Weighted cluster bounds for the Hubbard model on the NbO net at n = 1

Spin-½ electrons move on an infinite three-dimensional lattice with sites A, B and C in each cell. Each cell's bonds, with the far end's cell offset in brackets, are B–A(1,0,0), C–A(1,0,0), A–B(0,1,0), C–B(0,1,0), A–C(0,0,1), B–C(0,0,1). Each site has four bonds.

  H = −Σ_bonds t T_ij + Σ_sites (U/2) q_i²,

with T_ij = Σ_σ (c†_iσ c_jσ + h.c.) and q_i = n_i − 1. Here t = 1 and U = 8. There is n = 1 electron per site, and e is the ground-state energy per site. How well do clusters of 2 to 8 sites, and stars, bound e from below?

Bounds are rounded outwards (lower ones down, upper ones up), and levels are rounded down unless marked “about”. Unless stated otherwise, gaps and percentages come from the printed numbers.

Single bonds. Sharing each site's terms equally among its bonds writes H as a sum of two-site operators h.
  6 per cell: h = −T_12 + (q_1² + q_2²). Its covalent and even ionic singlets form [[0, −2], [−2, 2]]. With N = 0 to 4 electrons the lowest levels are 2, 0, 1 − √5 ≥ −1.2361, 0 and 2.
The minima add, so e ≥ 6 × (−1.2361)/3 = −2.4722.

Stars. Give each site its own terms and half of each of its bonds. Its neighbours then enter through a single orbital 2, with hopping ½√(Σt²).
  Σt² = 4 × 1², so h = −T_12 + 4 q_1², with lowest levels 4, 2 − √5 ≥ −0.2361, 2 − 2√2 ≥ −0.8285, 2 − √5 ≥ −0.2361 and 4 for N = 0 to 4.
So e ≥ 3 × (−0.8285)/3 = −0.8285.

Upper bounds come from trial states. Uncorrelated sites, filled at random so as to minimize just the on-site terms, have energy 0. A Hartree–Fock state in a doubled cell (local spins up to 0.44, hardly any net spin) gives e ≤ −0.4746. Separate rods holding 13/18 of the bonds, in matrix-product states of bond dimension 50, give e ≤ −0.3856. A gap is the distance from a lower bound to −0.4746, relative to the energy 0.4746 gained over the uncorrelated sites.

Anderson's clusters. Averaging a ground state over the lattice's symmetries keeps its energy and gives equivalent terms equal means. All sites are equivalent. So if a cluster operator h has the same total coefficient, for each type of term, as one cell of H, then 3e = ⟨h⟩, which is at least the lowest level λ of h over all sectors of particle number and Sᶻ. Particle–hole symmetry makes a chemical potential unnecessary. A cluster's means refer to the lowest state of h, or to a mixture if there are several. The table gives the lower bound on e when each total is shared equally, and when the shares are optimized. Sites are named by position, so B100 is site B of cell (1,0,0).
row | sites | shape | bonds | largest sector | equal weights | optimized | gap | seconds
(a) | A000 B000 C001 | path | 2 | 9 | −1.5863 | −1.4416 | 204% | <0.1
(b) | A000 B000 C001 B011 | star | 3 | 36 | −1.2921 | −1.0411 | 119% | <0.1
(c) | A000 B000 C001 B011 A101 | star | 4 | 100 | −1.1402 | −0.8199 | 73% | <0.1
(d) | A000 B000 C000 C001 B010 A100 | 6-ring | 6 | 400 | −1.2230 | −1.2230 | 158% | <0.1
(e) | A000 B000 A001 C001 B011 A101 | tree | 5 | 400 | −1.2199 | −0.8103 | 71% | 0.4
(f) | A000 B000 C000 C001 B010 B011 A100 | 6-ring, one dangling site | 7 | 1225 | −1.1511 | −0.9989 | 110% | 1
(g) | A000 B000 A001 C001 B011 A101 A111 | tree | 6 | 1225 | −1.1561 | −0.7943 | 67% | 1
(h) | A000 B000 C000 C001 B010 B011 C011 A100 | 6-ring, two dangling sites | 8 | 4900 | −1.1051 | −0.9477 | 99.7% | 8
(i) | A000 B000 A001 C001 B011 C012 A101 A111 | tree | 7 | 4900 | −1.0987 | −0.7538 | 59% | 3
With equal weights (d), (e), (f) and (g) each lose to some smaller cluster. Optimized, (b) with 4 sites beats every equal-weight row. At equal size, optimized (e) beats (d), (g) beats (f) and (i) beats (h) despite having fewer bonds.

Number the sites as listed, from 1. Row (a) has bonds 13 23. Its optimized weights round to
  h = −6(T_13 + T_23)/2 + 1.68(q_1² + q_2²)/2 + 10.32 q_3².
With 0, 1, 2, … electrons the lowest levels are about 12.00, 0.06, −3.84, −4.325, −3.84, 0.06, 12.00. The proved minimum gives e ≥ −4.3246/3 ≥ −1.4416.

Row (c) has bonds 13 23 34 35. Its optimized weights round to
  h = −6(T_13 + T_23 + T_34 + T_35)/4 + 1.08(q_1² + q_2² + q_4² + q_5²)/4 + 10.92 q_3².
The levels are about 12.00, 0.29, −1.83, −2.05, −2.26, −2.459, −2.26, −2.05, −1.83, 0.29, 12.00. The proved minimum gives e ≥ −2.4595/3 ≥ −0.8199.

Row (e) has bonds 14 24 35 45 46. Its optimized weights round to
  h = −4.25(T_14 + T_24 + T_46)/3 − 0.11 T_35 − 1.64 T_45 + 0.63(q_1² + q_2² + q_6²)/3 − 0.03 q_3² + 10.37 q_4² + 1.03 q_5².
The levels are about 12.00, 0.82, −1.56, −2.10, −2.27, −2.431, −2.431, −2.431, −2.27, −2.10, −1.56, 0.82, 12.00. The proved minimum gives e ≥ −2.4312/3 = −0.8104. A separate certificate, not shown, has less rounded coefficients, and its own minimum over all particle numbers gives −0.8103.

Row (i) has bonds 14 24 35 45 47 56 58. In its certificate, h is the sum over rows of the coefficient times the average of the operators.
operators | equal share | mean at equal shares (uncertified) | optimized coefficient, rounded
T_ij, total −6:
  T_14, T_24, T_35, T_47, T_56, T_58 | 6/7 | 0.91 | −4.32
  T_45 | 1/7 | 0.60 | −1.68
q_i², total 12:
  q_1², q_2², q_3², q_6², q_7², q_8² | 3/4 | 0.11 | 0.87
  q_4², q_5² | 1/4 | 0.30 | 11.13
The levels are about 12.00, 4.54, −0.63, −1.25, −1.84, −1.95, −2.06, −2.16, −2.261, −2.16, −2.06, −1.95, −1.84, −1.25, −0.63, 4.54, 12.00. The proved minimum gives e ≥ −2.2614/3 = −0.7538. Equal weights let ⟨T_14⟩ exceed ⟨T_45⟩ by 0.31, and the optimum brings both to about 0.71.

Reweighting (i) gains 0.3449, or 55% of its gap at equal weights. By the unrounded bounds of separate runs, reweighting only q_i² gives 77% of that gain and only T_ij gives 4%.

The gap 0.2792 of (i) splits among the terms of H by the difference of their uncertified means:
term | coefficient per site | mean in the bound | in the best trial state | part of the gap
T_ij | −2 | 0.7133 | 0.4567 | 0.513
q_i² | 4 | 0.1682 | 0.1097 | −0.234

Result: −0.7538 ≤ e ≤ −0.4746, a gap of 59%. The lower bound comes from row (i), as worked above.